# A lower bound from sets of anticommuting Pauli strings: 6 electrons in 4 orbitals of nitrosyl chloride with its N–Cl bond stretched to 2.35 Å

Nitrosyl chloride (ClNO, SMILES O=NCl), with its N–Cl bond stretched from 1.79 to 2.35 Å. Bond lengths in Å: O–N 1.16. We keep 6 electrons in 4 atom-centred combinations of RHF/cc-pVDZ orbitals, and freeze the other 26. They are 1 = p(O), 2 = p(N), 3 = p(Cl), 4 = p(Cl→N). Only the Coulomb integrals (pp|qq) and the larger exchange integrals (pq|pq) are kept, and the mean field of the others is included in h. Off-diagonal elements of h that are smaller than 20 millihartree are dropped.

H = Σ h_pq E_pq + ½ Σ (pq|rs) (E_pq E_rs − δ_qr E_ps), where E_pq = a†_p↑ a_q↑ + a†_p↓ a_q↓. It is defined by these rounded integrals, in units of 10 millihartree, with h_pq = h_qp and (pq|rs) = (qp|rs) = (rs|pq). Any others are zero.
h11 = −226, h22 = −217, h33 = −209, h44 = −219, h12 = −18, h24 = 9
(11|11) = 84, (11|22) = 40, (11|33) = 17, (11|44) = 19, (22|22) = 76, (22|33) = 23, (22|44) = 28, (33|33) = 52, (33|44) = 47, (44|44) = 54
(34|34) = 3

Proved bounds are rounded outwards, and the gaps between them come from the printed numbers. Means, estimates and other approximate numbers below are rounded one at a time, so a list of them can miss its exact total in the last digit, and one that shows as zero may just be small. The bounds and gains that are used to compare choices come from unrounded coefficients, so a proof with rounded ones can differ from them. Choices that are combined are tuned again together, so their gains do not simply add.

The aim is to bound the lowest energy E with three up and three down electrons from below, mainly by using which terms of H anticommute.

## Pauli strings

Give each spin orbital a qubit, and write a string as its 4 up qubits, a dot and its 4 down qubits. The Jordan–Wigner mapping turns an occupation into (1 − Z)/2, and a hop a†_p a_q + a†_q a_p into (XZ…ZX + YZ…ZY)/2, running from p to q. With fixed numbers of up and down electrons, exchanging X and Y in a half that has an even number of each, as all of ours do, leaves a string's mean unchanged, and so does exchanging the two halves, in a ground state that is even or odd under reversing all spins. So we may add up the coefficients of such equivalent strings, and later use whichever of them is convenient. Then E is the mean, in that ground state, of
−632 + 108 ZIII·IIII + 88 IZII·IIII + 97.5 IIZI·IIII + 99.5 IIIZ·IIII + 20 ZZII·IIII + 8.5 ZIZI·IIII + 9.5 ZIIZ·IIII + 21 ZIII·ZIII + 20 ZIII·IZII + 8.5 ZIII·IIZI + 9.5 ZIII·IIIZ + 11.5 IZZI·IIII + 14 IZIZ·IIII + 19 IZII·IZII + 11.5 IZII·IIZI + 14 IZII·IIIZ + 22 IIZZ·IIII + 13 IIZI·IIZI + 23.5 IIZI·IIIZ + 13.5 IIIZ·IIIZ − 36 XXII·IIII + 18 IXZX·IIII + 3 IIXX·IIXX

Each string P has P² = 1, so 1 ± P = (1 ± P)²/2 is a square. Bounding every string by itself gives E ≥ −632 − 689 = −1321.

## A trial state

H is small enough to diagonalize numerically, so we use the ground state and its energy to choose a short trial state, allowing up to nine configurations and 36 determinants in all. For an upper bound, mix these configurations, where |2↑2↓⟩ means a†_1↑ a†_1↓ a†_2↑ a†_3↑ a†_3↓ a†_4↓ acting on the vacuum, and so on:
φ1 = |2↑2↓⟩ − |2↓2↑⟩
φ2 = |↑22↓⟩ − |↓22↑⟩
φ3 = |2022⟩
φ4 = |↑↓22⟩ − |↓↑22⟩
φ5 = |2220⟩
φ6 = |0222⟩
The determinant |2↑2↓⟩ has the energy −2·226 − 217 − 2·209 − 219 + 84 + 52 + 2·40 + 4·17 + 2·19 + 2·23 + 28 + 2·47 − 3 = −819. By the Slater–Condon rules, the lower triangle of ⟨φi|H + 819|φj⟩ is
φ1: 0
φ2: 36, 44
φ3: 18, 0, 27
φ4: 0, −18, −36, 44
φ5: 18, 0, 0, 0, 47
φ6: 0, 0, 0, −36, 0, 97
Take ψ = 20 φ1 − 11 φ2 − 16 φ3 − 11 φ4 − 5 φ5 − 3 φ6. Then ⟨ψ|H + 819|ψ⟩ = −30756 and ⟨ψ|ψ⟩ = 1574, so E ≤ −819 − 30756/1574 ≤ −838.54.

## Using the numbers of electrons

A term c P wastes |c| + c ⟨P⟩, which we work out, like the later slacks and sums of squares, from unrounded means. In ψ, the strings with only Z waste about 457.5, and the others waste 25.0. But the numbers of electrons are fixed, so
M↑ = 2 + ZIII·IIII + IZII·IIII + IIZI·IIII + IIIZ·IIII
is zero. So we can add ½ (M B + B M) for any B, which is the product M B without the pairs of strings that anticommute. Each string in B adds its coefficient to all its products with a single Z, so it can reduce several of them at once. We can also subtract a product (1 ± P)(1 ± P′) of commuting strings, which is a square, and wastes little if one factor nearly vanishes in ψ. We let B have a constant, each single Z and each hop with a nonzero (pq|rr), and allow every product in which P and P′ are single Z, or are ZZ that share a Z. We expect good multiples to cancel the strings whose signs are wrong for ψ, and to leave large ones with the right sign, as the next step will need those. To find the multiples, we don't use ψ, but look ahead, and tune them for a high bound together with sets of anticommuting strings of any size, with a small penalty on the products. We keep those multiples throughout, though others may suit single strings or pairs better. With multiples that were tuned numerically, together with anticommuting sets, adding
M↑ (−49.25 − 0.25 ZIII·IIII − 4.25 IZII·IIII − 8 IIZI·IIII − 9.5 IIIZ·IIII − 5.5 IIII·ZIII − 14.5 IIII·IZII − 11.5 IIII·IIZI − 12 IIII·IIIZ)
and subtracting
0.75(1 + ZIII·IIII)(1 + IZII·IIII) + 0.25(1 + ZIII·IIII)(1 + IIZI·IIII) + 15.5(1 + ZIII·IIII)(1 + IIII·ZIII) + 0.25(1 + IZII·IIII)(1 + IIIZ·IIII) + 4.5(1 + IIZI·IIII)(1 + IIIZ·IIII) + 1.5(1 + IIZI·IIII)(1 + IIII·IIZI) + 1.25(1 + IIIZ·IIII)(1 + IIII·IIIZ) + 8.5(1 + ZZII·IIII)(1 − ZIII·IIZI) + 6.25(1 + ZZII·IIII)(1 − ZIII·IIIZ) + 0.25(1 − ZIIZ·IIII)(1 − ZIII·IIIZ) + 0.75(1 − IZZI·IIII)(1 + IZII·IZII)
leaves the constant −792.25 and these strings.

| string | coefficient | mean in ψ |
| --- | --- | --- |
| ZIII·IIII | 15.25 | −0.68 |
| IZII·IIII | 0.25 | −0.01 |
| IIZI·IIII | 1.5 | −1.00 |
| ZIII·IIIZ | −1.5 | 0.29 |
| IZII·IZII | 3.75 | −0.32 |
| IZII·IIZI | −5.25 | 0.01 |
| IZII·IIIZ | −6.25 | 0.34 |
| XXII·IIII | −36 | 0.55 |
| IXZX·IIII | 18 | −0.69 |
| IIXX·IIXX | 3 | 0.00 |

The products waste about 1.4. Now the strings with only Z waste about 18.0 and the others 25.0, and bounding each by itself gives E ≥ −792.25 − 90.75 = −883.

## Pairs of anticommuting strings

Two strings anticommute when the number of places at which they have different letters, neither of them I, is odd. If all the strings in A = Σ c P anticommute with each other, their cross terms cancel and A² = Σ c². So for any r ≥ √(Σ c²), r + A ≥ (r + A)²/2r ≥ 0, and the whole set costs r in place of Σ |c|. We take r to be that root, rounded up. A small term x that joins a large term z then adds only about x²/2z. So we expect a string whose mean is small to do best with a partner that is large and already has the right sign. A large string can be divided among several sets, and it is best divided in proportion to the sizes of its partners.

Searching numerically through the 17 inequivalent pairs for the best bound, and then dropping any that add little, gives these.

| set | r | slack in ψ |
| --- | --- | --- |
| 15.25 ZIII·IIII − 15.1 XXII·IIII | 21.47 | 2.85 |
| 3.75 IZII·IZII − 3.8 XXII·IIII | 5.34 | 2.05 |
| −5.25 IZII·IIZI − 5.3 XXII·IIII | 7.47 | 4.51 |
| −6.25 IZII·IIIZ + 6.2 IYZY·IIII | 8.81 | 2.45 |
| −11.8 XXII·IIII + 11.8 IYZY·IIII | 16.69 | 2.15 |
| 1.5 IIZI·IIII + 1.5 IIXX·IIXX | 2.13 | 0.63 |
| −1.5 ZIII·IIIZ + 1.5 IIXX·IIXX | 2.13 | 1.69 |

That leaves, outside any set,
0.25 IZII·IIII
whose sizes add up to 0.25, with a slack of about 0.25 in ψ.
Hence E ≥ −792.25 − 21.47 − 5.34 − 7.47 − 8.81 − 16.69 − 2.13 − 2.13 − 0.25 = −856.54.

## Larger sets

The same square shows that the means of anticommuting strings obey the uncertainty relation Σ ⟨P⟩² ≤ 1. The bound above, with its best shares, would be reached if each string had the mean −c/r of its set, or ±1 outside any set. A larger set can help only if those means break the relation. Repeat the numerical search, with sets of any size. Its result includes four larger sets. The table has the three with the largest r, and for comparison four random sets, cut to their three largest strings. The last column is what each would add alone to the pairs' bound (computed, not proved).

| source | strings | means that reach the bound | their sum of squares | the same sum in ψ | gain |
| --- | --- | --- | --- | --- | --- |
| the search | IZII·IIIZ, XXII·IIII, IYZY·IIII | 0.71, 0.71, −0.71 | 1.50 | 0.88 | 3.4 |
| the search | IZII·IIZI, XXII·IIII, IYZY·IIII | 0.71, 0.71, −0.71 | 1.50 | 0.77 | 2.9 |
| the search | IZII·IZII, XXII·IIII, IYZY·IIII | −0.71, 0.71, −0.71 | 1.50 | 0.87 | 2.2 |
| random | IZII·IIII, XXII·IIII, IYZY·IIII | −1.00, 0.71, −0.71 | 2.00 | 0.77 | 0.2 |
| random | ZIII·IIIZ, IIII·IXZX, IIXX·IIXX | 0.71, −0.71, −0.71 | 1.50 | 0.56 | 0.6 |
| random | IZII·IIZI, IXZX·IIII, IIXX·IIXX | 0.71, −0.71, −0.71 | 1.50 | 0.47 | 0.5 |
| random | IZII·IIIZ, IXZX·IIII, IIXX·IIXX | 0.71, −0.71, −0.71 | 1.50 | 0.59 | 0.9 |

In full, that search gives these sets.

| set | r | slack in ψ |
| --- | --- | --- |
| 15.25 ZIII·IIII − 14.5 XXII·IIII | 21.05 | 2.76 |
| 3.75 IZII·IZII − 5.3 XXII·IIII + 4.1 IYZY·IIII | 7.68 | 0.76 |
| −5.25 IZII·IIZI − 7.4 XXII·IIII + 5.7 IYZY·IIII | 10.72 | 2.70 |
| −6.25 IZII·IIIZ − 8.8 XXII·IIII + 6.8 IYZY·IIII | 12.76 | 1.19 |
| 1.5 IIZI·IIII + 1.3 IIXX·IIXX | 1.99 | 0.49 |
| −1.5 ZIII·IIIZ + 1.4 IIII·IXZX + 1.7 IIXX·IIXX | 2.67 | 1.27 |

That leaves, outside any set,
0.25 IZII·IIII
whose sizes add up to 0.25, with a slack of about 0.25 in ψ.
Hence E ≥ −792.25 − 21.05 − 7.68 − 10.72 − 12.76 − 1.99 − 2.67 − 0.25 = −849.37.

## Result

So −849.37 ≤ E ≤ −838.54 is proved for this Hamiltonian. The window is 10.83 wide (about 108 millihartree). Diagonalizing in floating point gives E ≈ −838.56, which isn't part of the proof.

# The same method for 6 electrons in 4 orbitals of the molecule O=[Si](F)[Na] with its Si–F bond stretched to 3.55 Å

The molecule FNaOSi (SMILES O=[Si](F)[Na]), with its Si–F bond stretched from 1.68 to 3.55 Å. It lies in the xy plane. Bond lengths in Å: O–Si 1.51. We keep 6 electrons in 4 localized RHF/6-31G orbitals, and freeze the other 36. Filled in the mean field: 1 = p′(F), 2 = p(F), 3 = pz(F). Empty: 4 = π*(O–Si). Only the repulsion integrals that round to at least 30 millihartree in size are kept, and the mean field of the others is included in h.

H = Σ h_pq E_pq + ½ Σ (pq|rs) (E_pq E_rs − δ_qr E_ps), where E_pq = a†_p↑ a_q↑ + a†_p↓ a_q↓. It is defined by these rounded integrals, in units of 10 millihartree, with h_pq = h_qp and (pq|rs) = (qp|rs) = (rs|pq). Any others are zero.
h11 = −396, h22 = −408, h33 = −410, h44 = −100, h14 = 50
(11|11) = 79, (11|22) = 74, (11|33) = 75, (11|44) = 18, (22|22) = 85, (22|33) = 77, (22|44) = 17, (33|33) = 86, (33|44) = 17, (44|44) = 37
(12|12) = 4, (13|13) = 4, (23|23) = 4
(11|14) = −11, (22|14) = −10, (33|14) = −10, (44|14) = 3

The aim is to bound the lowest energy E with three up and three down electrons from below, mainly by using which terms of H anticommute.

## Pauli strings

Give each spin orbital a qubit, and write a string as its 4 up qubits, a dot and its 4 down qubits. With fixed numbers of up and down electrons, exchanging X and Y in a half that has an even number of each, as all of ours do, leaves a string's mean unchanged, and so does exchanging the two halves, in a ground state that is even or odd under reversing all spins. So we may add up the coefficients of such equivalent strings, and later use whichever of them is convenient. Then E is the mean, in that ground state, of
−970.25 + 193.5 ZIII·IIII + 201.5 IZII·IIII + 202 IIZI·IIII + 29.5 IIIZ·IIII + 35 ZZII·IIII + 35.5 ZIZI·IIII + 9 ZIIZ·IIII + 19.75 ZIII·ZIII + 37 ZIII·IZII + 37.5 ZIII·IIZI + 9 ZIII·IIIZ + 36.5 IZZI·IIII + 8.5 IZIZ·IIII + 21.25 IZII·IZII + 38.5 IZII·IIZI + 8.5 IZII·IIIZ + 8.5 IIZZ·IIII + 21.5 IIZI·IIZI + 8.5 IIZI·IIIZ + 9.25 IIIZ·IIIZ + 10 XZIX·IIII + 10 XIZX·IIII + 52 XZZX·IIII + 11 XZZX·ZIII + 10 XZZX·IZII + 10 XZZX·IIZI − 3 XZZX·IIIZ + 4 XXII·XXII + 4 XZXI·XZXI + 4 IXXI·IXXI

Bounding every string by itself gives E ≥ −970.25 − 1088.25 = −2058.5.

## A trial state

H is small enough to diagonalize numerically, so we use the ground state and its energy to choose a short trial state, allowing up to nine configurations and 36 determinants in all. For an upper bound, mix these configurations, where |↑22↓⟩ means a†_1↑ a†_2↑ a†_2↓ a†_3↑ a†_3↓ a†_4↓ acting on the vacuum, and so on:
φ1 = |2220⟩
φ2 = |↑22↓⟩ − |↓22↑⟩
The determinant |2220⟩ has the energy −2·396 − 2·408 − 2·410 + 79 + 85 + 86 + 4·74 + 4·75 + 4·77 − 2·4 − 2·4 − 2·4 = −1298. By the Slater–Condon rules, the lower triangle of ⟨φi|H + 1298|φj⟩ is
φ1: 0
φ2: −2, 26
Take ψ = 10 φ1 + φ2. Then ⟨ψ|H + 1298|ψ⟩ = −14 and ⟨ψ|ψ⟩ = 102, so E ≤ −1298 − 14/102 ≤ −1298.13.

## Using the numbers of electrons

A term c P wastes |c| + c ⟨P⟩, which we work out, like the later slacks and sums of squares, from unrounded means. In ψ, the strings with only Z waste about 642.8, and the others waste 117.6. But the numbers of electrons are fixed, so
M↑ = 2 + ZIII·IIII + IZII·IIII + IIZI·IIII + IIIZ·IIII
is zero. So we can add ½ (M B + B M) for any B, which is the product M B without the pairs of strings that anticommute. With multiples that were tuned numerically, together with anticommuting sets, adding
M↑ (−112.25 − 18 ZIII·IIII − 17 IZII·IIII − 17.5 IIZI·IIII + 9 IIIZ·IIII − 18 IIII·ZIII − 19.25 IIII·IZII − 19.5 IIII·IIZI + 10.75 IIII·IIIZ − 15.25 XZZX·IIII − 10 IIII·XZZX)
and subtracting
2.5(1 + ZIII·IIII)(1 + IIII·ZIII) + 3.25(1 + ZIII·IIII)(1 − IIII·IIIZ) + 2(1 + IZII·IIII)(1 + IIZI·IIII) + 2(1 + IZII·IIII)(1 + IIII·IZII) + 2(1 + IIZI·IIII)(1 + IIII·IIZI) + 20(1 − IIIZ·IIII)(1 − IIII·IIIZ) + 0.25(1 − ZIII·IZII)(1 − ZIII·IIIZ) + 0.25(1 + IZIZ·IIII)(1 − IZII·IIZI) + 0.25(1 + IZIZ·IIII)(1 + IZII·IIIZ)
leaves the constant −1270.75 and these strings.

| string | coefficient | mean in ψ |
| --- | --- | --- |
| ZIII·IIII | 1 | −0.98 |
| IZII·IIII | 10.75 | −1.00 |
| IIZI·IIII | 9.75 | −1.00 |
| ZIII·ZIII | −0.75 | 0.96 |
| ZIII·IIIZ | 5.25 | −0.96 |
| IZIZ·IIII | −0.25 | −0.98 |
| IZII·IIIZ | −0.25 | −0.98 |
| IIIZ·IIIZ | −0.25 | 0.96 |
| XZIX·IIII | −5.25 | −0.20 |
| XIZX·IIII | −5.25 | −0.20 |
| XZZX·IIII | 1.5 | 0.20 |
| XZZX·ZIII | 1 | −0.20 |
| XZZX·IIIZ | −13 | 0.20 |
| XXII·XXII | 4 | 0.00 |
| XZXI·XZXI | 4 | 0.00 |
| IXXI·IXXI | 4 | 0.00 |

The products waste about 0.0. Now the strings with only Z waste about 1.3 and the others 37.6, and bounding each by itself gives E ≥ −1270.75 − 66.25 = −1337.

## Pairs of anticommuting strings

Searching numerically through the 63 inequivalent pairs for the best bound, and then dropping any that add little, gives these.

| set | r | slack in ψ |
| --- | --- | --- |
| 1.7 ZIII·IIIZ + 1.5 XZZX·IIII | 2.27 | 0.93 |
| ZIII·IIII − 0.9 XZZX·IIIZ | 1.35 | 0.19 |
| 1.1 ZIII·IIIZ + ZIII·XZZX | 1.49 | 0.24 |
| −0.75 ZIII·ZIII − 0.7 IIIZ·XZZX | 1.03 | 0.17 |
| 2.45 ZIII·IIIZ − 2.1 IIIZ·XZZX | 3.23 | 0.46 |
| −5.25 XZIX·IIII − 4.7 IIIZ·XZZX | 7.05 | 7.16 |
| −5.25 XIZX·IIII − 4.6 IIIZ·XZZX | 6.99 | 7.12 |
| 6.85 IZII·IIII + 4 XXII·XXII | 7.94 | 1.09 |
| 6.85 IIZI·IIII + 4 XZXI·XZXI | 7.94 | 1.09 |
| 3.9 IZII·IIII + 2.3 IXXI·IYYI | 4.53 | 0.63 |
| 2.9 IIZI·IIII + 1.7 IXXI·IYYI | 3.37 | 0.47 |

That leaves, outside any set,
−0.25 IZIZ·IIII − 0.25 IZII·IIIZ − 0.25 IIIZ·IIIZ
whose sizes add up to 0.75, with a slack of about 1.00 in ψ.
Hence E ≥ −1270.75 − 2.27 − 1.35 − 1.49 − 1.03 − 3.23 − 7.05 − 6.99 − 7.94 − 7.94 − 4.53 − 3.37 − 0.75 = −1318.69.

## Larger sets

Repeat the numerical search, with sets of any size. Its result includes six larger sets. The table has the three with the largest r, and for comparison four random sets, cut to their three largest strings. The last column is what each would add alone to the pairs' bound (computed, not proved).

| source | strings | means that reach the bound | their sum of squares | the same sum in ψ | gain |
| --- | --- | --- | --- | --- | --- |
| the search | IZII·IIII, XXII·XXII, IXXI·IYYI | −0.86, −0.51, −0.51 | 1.26 | 1.00 | 1.1 |
| the search | IIZI·IIII, XZXI·XZXI, IXXI·IYYI | −0.86, −0.51, −0.51 | 1.26 | 1.00 | 1.0 |
| the search | ZIII·IIIZ, XIZX·IIII, IIIZ·XZZX, YYII·XXII, XZXI·XZXI | −0.75, 0.75, 0.66, −0.51, −0.51 | 2.07 | 1.00 | 3.2 |
| random | ZIII·IIIZ, XIZX·IIII, YYII·YYII | −0.75, 0.75, −0.51 | 1.38 | 0.96 | 0.4 |
| random | IIIZ·IIIZ, XIZX·IIII, IIIZ·XZZX | 1.00, 0.75, 0.66 | 2.00 | 1.00 | 0.2 |
| random | IIIZ·IIIZ, XZZX·IIII, IIIZ·XZZX | 1.00, −0.66, 0.66 | 1.88 | 1.00 | 0.2 |
| random | XIZX·IIII, YYII·XXII, IXXI·IXXI | 0.75, −0.51, −0.51 | 1.07 | 0.04 | 0.0 |

In full, that search gives these sets.

| set | r | slack in ψ |
| --- | --- | --- |
| −0.75 ZIII·ZIII + 1.5 XZZX·IIII − 1.6 IIIZ·XZZX | 2.32 | 1.58 |
| 2.65 ZIII·IIIZ − 5.25 XIZX·IIII − 5.7 IIIZ·XZZX + 1.1 YYII·XXII + 1.2 XZXI·XZXI | 8.36 | 5.73 |
| 2.6 ZIII·IIIZ − 5.25 XZIX·IIII − 5.7 IIIZ·XZZX + 1.1 XXII·XXII + 1.2 YZYI·XZXI | 8.34 | 5.75 |
| ZIII·IIII + XZZX·ZIII + 0.2 YYII·XXII + 0.2 YZYI·YZYI | 1.45 | 0.27 |
| 10.75 IZII·IIII + 1.6 XXII·XXII + 2.1 IXXI·IYYI | 11.07 | 0.32 |
| 9.75 IIZI·IIII + 1.4 XZXI·XZXI + 1.9 IXXI·IYYI | 10.04 | 0.29 |

That leaves, outside any set,
−0.25 IZIZ·IIII − 0.25 IZII·IIIZ − 0.25 IIIZ·IIIZ
whose sizes add up to 0.75, with a slack of about 1.00 in ψ.
Hence E ≥ −1270.75 − 2.32 − 8.36 − 8.34 − 1.45 − 11.07 − 10.04 − 0.75 = −1313.08.

## Result

So −1313.08 ≤ E ≤ −1298.13 is proved for this Hamiltonian. The window is 14.95 wide (about 150 millihartree). Diagonalizing in floating point gives E ≈ −1298.20, which isn't part of the proof.

# The same method for the π electrons of N-methylformamide with its C3–O bond stretched to 1.40 Å

N-methylformamide (C₂H₅NO, SMILES CNC=O, with its heavy atoms numbered from the left), with its C3–O bond stretched from 1.21 to 1.40 Å. Bond lengths in Å: N–C3 1.34. We keep 4 electrons in 3 delocalized RHF/6-31G orbitals, named by their main parts, and freeze the other 28. Filled in the mean field: 1 = p(N) + p(C3) + p(O), 2 = p(N) − p(O). Empty: 3 = p(N) − p(C3) + p(O). Only the repulsion integrals that round to at least 20 millihartree in size are kept, and the mean field of the others is included in h.

H = Σ h_pq E_pq + ½ Σ (pq|rs) (E_pq E_rs − δ_qr E_ps), where E_pq = a†_p↑ a_q↑ + a†_p↓ a_q↓. It is defined by these rounded integrals, in units of 10 millihartree, with h_pq = h_qp and (pq|rs) = (qp|rs) = (rs|pq). Any others are zero.
h11 = −162, h22 = −150, h33 = −126, h13 = −2, h23 = 2
(11|11) = 45, (11|22) = 37, (11|33) = 42, (22|22) = 50, (22|33) = 40, (33|33) = 51
(12|12) = 13, (13|13) = 9, (23|23) = 10
(11|12) = 7, (11|13) = 2, (11|23) = 5, (22|12) = −7, (22|13) = 5, (22|23) = −9, (33|12) = −2, (33|13) = −6
(12|13) = 4, (12|23) = 10

The aim is to bound the lowest energy E with two up and two down electrons from below, mainly by using which terms of H anticommute.

## Pauli strings

Give each spin orbital a qubit, and write a string as its 3 up qubits, a dot and its 3 down qubits. With fixed numbers of up and down electrons, exchanging X and Y in a half that has an even number of each, as all of ours do, leaves a string's mean unchanged, and so does exchanging the two halves, in a ground state that is even or odd under reversing all spins. So we may add up the coefficients of such equivalent strings, and later use whichever of them is convenient. Then E is the mean, in that ground state, of
−298.5 + 71.5 ZII·III + 59.5 IZI·III + 28 IIZ·III + 12 ZZI·III + 16.5 ZIZ·III + 11.25 ZII·ZII + 18.5 ZII·IZI + 21 ZII·IIZ + 15 IZZ·III + 12.5 IZI·IZI + 20 IZI·IIZ + 12.75 IIZ·IIZ − 4 XXI·III + 2 XXZ·III − 7 XXI·ZII + 7 XXI·IZI + 2 XXI·IIZ + 5 XIX·III − 8 XZX·III − 2 XZX·ZII − 5 XZX·IZI + 6 XZX·IIZ + IXX·III − ZXX·III − 5 IXX·ZII + 9 IXX·IZI + 13 XXI·XXI + 8 XXI·XZX + 20 XXI·IXX + 9 XZX·XZX + 10 IXX·IXX

Bounding every string by itself gives E ≥ −298.5 − 422.5 = −721.

## A trial state

H is small enough to diagonalize numerically, so we use the ground state and its energy to choose a short trial state, allowing up to nine configurations and 36 determinants in all. For an upper bound, mix these configurations, where |2↑↓⟩ means a†_1↑ a†_1↓ a†_2↑ a†_3↓ acting on the vacuum, and so on:
φ1 = |220⟩
φ2 = |202⟩
φ3 = |022⟩
φ4 = |2↑↓⟩ − |2↓↑⟩
The determinant |220⟩ has the energy −2·162 − 2·150 + 45 + 50 + 4·37 − 2·13 = −407. By the Slater–Condon rules, the lower triangle of ⟨φi|H + 407|φj⟩ is
φ1: 0
φ2: 10, 77
φ3: 9, 13, 96
φ4: −2, 16, −8, 76
Take ψ = 50 φ1 − 6 φ2 − 4 φ3 + 2 φ4. Then ⟨ψ|H + 407|ψ⟩ = −5020 and ⟨ψ|ψ⟩ = 2560, so E ≤ −407 − 5020/2560 ≤ −408.96.

## Using the numbers of electrons

A term c P wastes |c| + c ⟨P⟩, which we work out, like the later slacks and sums of squares, from unrounded means. In ψ, the strings with only Z waste about 191.8, and the others waste 120.3. But the numbers of electrons are fixed, so
M↑ = 1 + ZII·III + IZI·III + IIZ·III
is zero. So we can add ½ (M B + B M) for any B, which is the product M B without the pairs of strings that anticommute. With multiples that were tuned numerically, together with anticommuting sets, adding
M↑ (−21.25 − 5.75 ZII·III − 6.25 IZI·III − IIZ·III − 10.5 III·ZII − 9.5 III·IZI − 10.5 III·IIZ − 2 XXI·III + 6 III·XXI + 5 III·XZX)
and subtracting
0.75(1 + ZII·III)(1 + III·ZII) + 3(1 + IZI·III)(1 + III·IZI) + 2.25(1 − IIZ·III)(1 − III·IIZ)
leaves the constant −338.75 and these strings.

| string | coefficient | mean in ψ |
| --- | --- | --- |
| ZII·III | 32.5 | −0.99 |
| IZI·III | 16.5 | −0.97 |
| IIZ·III | −0.25 | 0.96 |
| ZIZ·III | 9.75 | −0.97 |
| ZII·IZI | −1.5 | 0.96 |
| IZZ·III | 7.75 | −0.99 |
| XXI·ZII | −1 | 0.00 |
| XXI·IZI | 13 | 0.00 |
| XXI·IIZ | 8 | 0.00 |
| XIX·III | 5 | 0.00 |
| XZX·III | −3 | 0.00 |
| XZX·ZII | 3 | 0.00 |
| XZX·IIZ | 11 | 0.00 |
| IXX·III | 1 | 0.07 |
| ZXX·III | −1 | −0.07 |
| IXX·ZII | −5 | −0.07 |
| IXX·IZI | 9 | −0.09 |
| XXI·XXI | 13 | 0.02 |
| XXI·XZX | 8 | 0.01 |
| XXI·IXX | 20 | 0.00 |
| XZX·XZX | 9 | −0.16 |
| IXX·IXX | 10 | −0.23 |

The products waste about 0.4. Now the strings with only Z waste about 1.4 and the others 116.3, and bounding each by itself gives E ≥ −338.75 − 188.25 = −527.

## Pairs of anticommuting strings

Searching numerically through the 181 inequivalent pairs for the best bound, and then dropping any that add little, gives these.

| set | r | slack in ψ |
| --- | --- | --- |
| 13.3 ZII·III + 13 XXI·IZI | 18.6 | 5.47 |
| 8.1 ZII·III + 8 XXI·IIZ | 11.39 | 3.39 |
| 5.1 ZII·III + 5 YIY·III | 7.15 | 2.11 |
| 3 ZII·III − 3 XZX·III | 4.25 | 1.29 |
| 3 ZII·III + 3 XZX·ZII | 4.25 | 1.29 |
| 4.85 IZZ·III + 4.9 XZX·IIZ | 6.9 | 2.11 |
| 16.5 IZI·III + 13 XXI·XXI | 21.01 | 5.27 |
| 4 YYI·XZX + 4 YZY·YYI | 5.66 | 5.71 |
| 6.1 XZX·IIZ + 6.1 YZY·XZX | 8.63 | 7.68 |
| 2.9 IZZ·III + 2.9 YZY·YZY | 4.11 | 0.79 |
| −1.5 ZII·IZI + 1.5 IXX·XXI | 2.13 | 0.70 |
| 9 IYY·IZI + 9.1 IXX·XXI | 12.8 | 12.01 |
| 2.2 XXI·IYY + 2.2 IXX·XXI | 3.12 | 3.12 |
| −5 IYY·ZII + 5 IXX·YYI | 7.08 | 7.42 |
| 9.75 ZIZ·III + 10 IYY·IYY | 13.97 | 2.21 |

That leaves, outside any set,
−0.25 IIZ·III − XXI·ZII + IXX·III − ZXX·III
whose sizes add up to 3.25, with a slack of about 3.15 in ψ.
Hence E ≥ −338.75 − 18.6 − 11.39 − 7.15 − 4.25 − 4.25 − 6.9 − 21.01 − 5.66 − 8.63 − 4.11 − 2.13 − 12.8 − 3.12 − 7.08 − 13.97 − 3.25 = −473.05.

## Larger sets

Repeat the numerical search, with sets of any size. Its result includes ten larger sets. The table has the three with the largest r, and for comparison four random sets, cut to their three largest strings. The last column is what each would add alone to the pairs' bound (computed, not proved).

| source | strings | means that reach the bound | their sum of squares | the same sum in ψ | gain |
| --- | --- | --- | --- | --- | --- |
| the search | IZI·III, XXI·IZI, IYY·IZI, YYI·XXI, YYI·IYY, IXX·YYI, IXX·IXX | −0.79, −0.70, −0.71, −0.62, −0.71, −0.71, −0.72 | 3.51 | 1.00 | 21.0 |
| the search | ZII·III, XXI·IZI, XZX·IIZ, XXI·XXI, YYI·IYY, XZX·YZY | −0.71, −0.70, −0.71, −0.62, −0.71, −0.71 | 2.88 | 1.00 | 15.4 |
| the search | IZZ·III, XXI·IZI, XZX·IIZ, XXI·XXI, YYI·IYY, XZX·YZY | −0.71, −0.70, −0.71, −0.62, −0.71, −0.71 | 2.88 | 1.00 | 13.7 |
| random | ZIZ·III, XXI·XXI, IYY·IXX | −0.70, −0.62, −0.72 | 1.38 | 0.99 | 1.8 |
| random | XXI·IZI, XXI·IYY, IXX·XXI | −0.70, −0.71, −0.71 | 1.49 | 0.00 | 1.4 |
| random | XXI·IIZ, XZX·IIZ, YZY·YZY | −0.70, −0.71, −0.71 | 1.49 | 0.02 | 2.3 |
| random | XZX·IIZ, YYI·YZY, IXX·XXI | −0.71, −0.71, −0.71 | 1.50 | 0.00 | 3.2 |

In full, that search gives these sets.

| set | r | slack in ψ |
| --- | --- | --- |
| 7.7 ZII·III + 2.2 XXI·IIZ + 5 YIY·III + 1.7 XXI·XZX + 1.7 XXI·IXX | 9.75 | 2.16 |
| 4.6 ZII·III + 1.4 XXI·IIZ − 3 XZX·III + 1.1 XXI·XZX + XXI·IXX | 5.86 | 1.32 |
| 1.1 ZIZ·III + 0.4 XXI·IIZ + IYY·III + 0.3 XXI·XZX + 0.3 XXI·IXX | 1.6 | 0.61 |
| 1.1 ZIZ·III + 0.4 XXI·IIZ − ZXX·III + 0.3 XXI·XZX + 0.3 XXI·IXX | 1.6 | 0.61 |
| 14.3 ZII·III + 4.7 XXI·IZI + 7.1 XZX·IIZ + 4.4 XXI·XXI + 3.1 YYI·IYY + 4.6 XZX·YZY | 18.09 | 3.33 |
| 7.75 IZZ·III + 2.5 XXI·IZI + 3.9 XZX·IIZ + 2.4 XXI·XXI + 1.7 YYI·IYY + 2.5 XZX·YZY | 9.82 | 1.82 |
| 5.9 ZII·III + 1.7 XXI·IIZ + 3 XZX·ZII + 1.3 YYI·XZX + 1.3 XXI·IXX + 1.3 XZX·XXI + 1.9 YZY·XZX | 7.45 | 1.34 |
| 5.55 ZIZ·III + 1.9 XXI·IIZ − 5 IYY·ZII + 1.5 YYI·XZX + 1.4 XXI·IXX + 1.4 IYY·XXI | 8.1 | 3.08 |
| 16.5 IZI·III + 5.8 XXI·IZI + 8 IYY·IZI + 5.5 YYI·XXI + 3.8 YYI·IYY + 3.5 IXX·YYI + 8.9 IXX·IXX | 22.5 | 3.86 |
| 2 ZIZ·III − XXI·ZII + IYY·IZI + 0.7 YYI·XXI + 0.5 XXI·XZX + 0.5 IXX·XXI + 1.1 IYY·IYY | 2.87 | 0.61 |

That leaves, outside any set,
−0.25 IIZ·III − 1.5 ZII·IZI
whose sizes add up to 1.75, with a slack of about 0.08 in ψ.
Hence E ≥ −338.75 − 9.75 − 5.86 − 1.6 − 1.6 − 18.09 − 9.82 − 7.45 − 8.1 − 22.5 − 2.87 − 1.75 = −428.14.

## Result

So −428.14 ≤ E ≤ −408.96 is proved for this Hamiltonian. The window is 19.18 wide (about 192 millihartree). Diagonalizing in floating point gives E ≈ −409.13, which isn't part of the proof.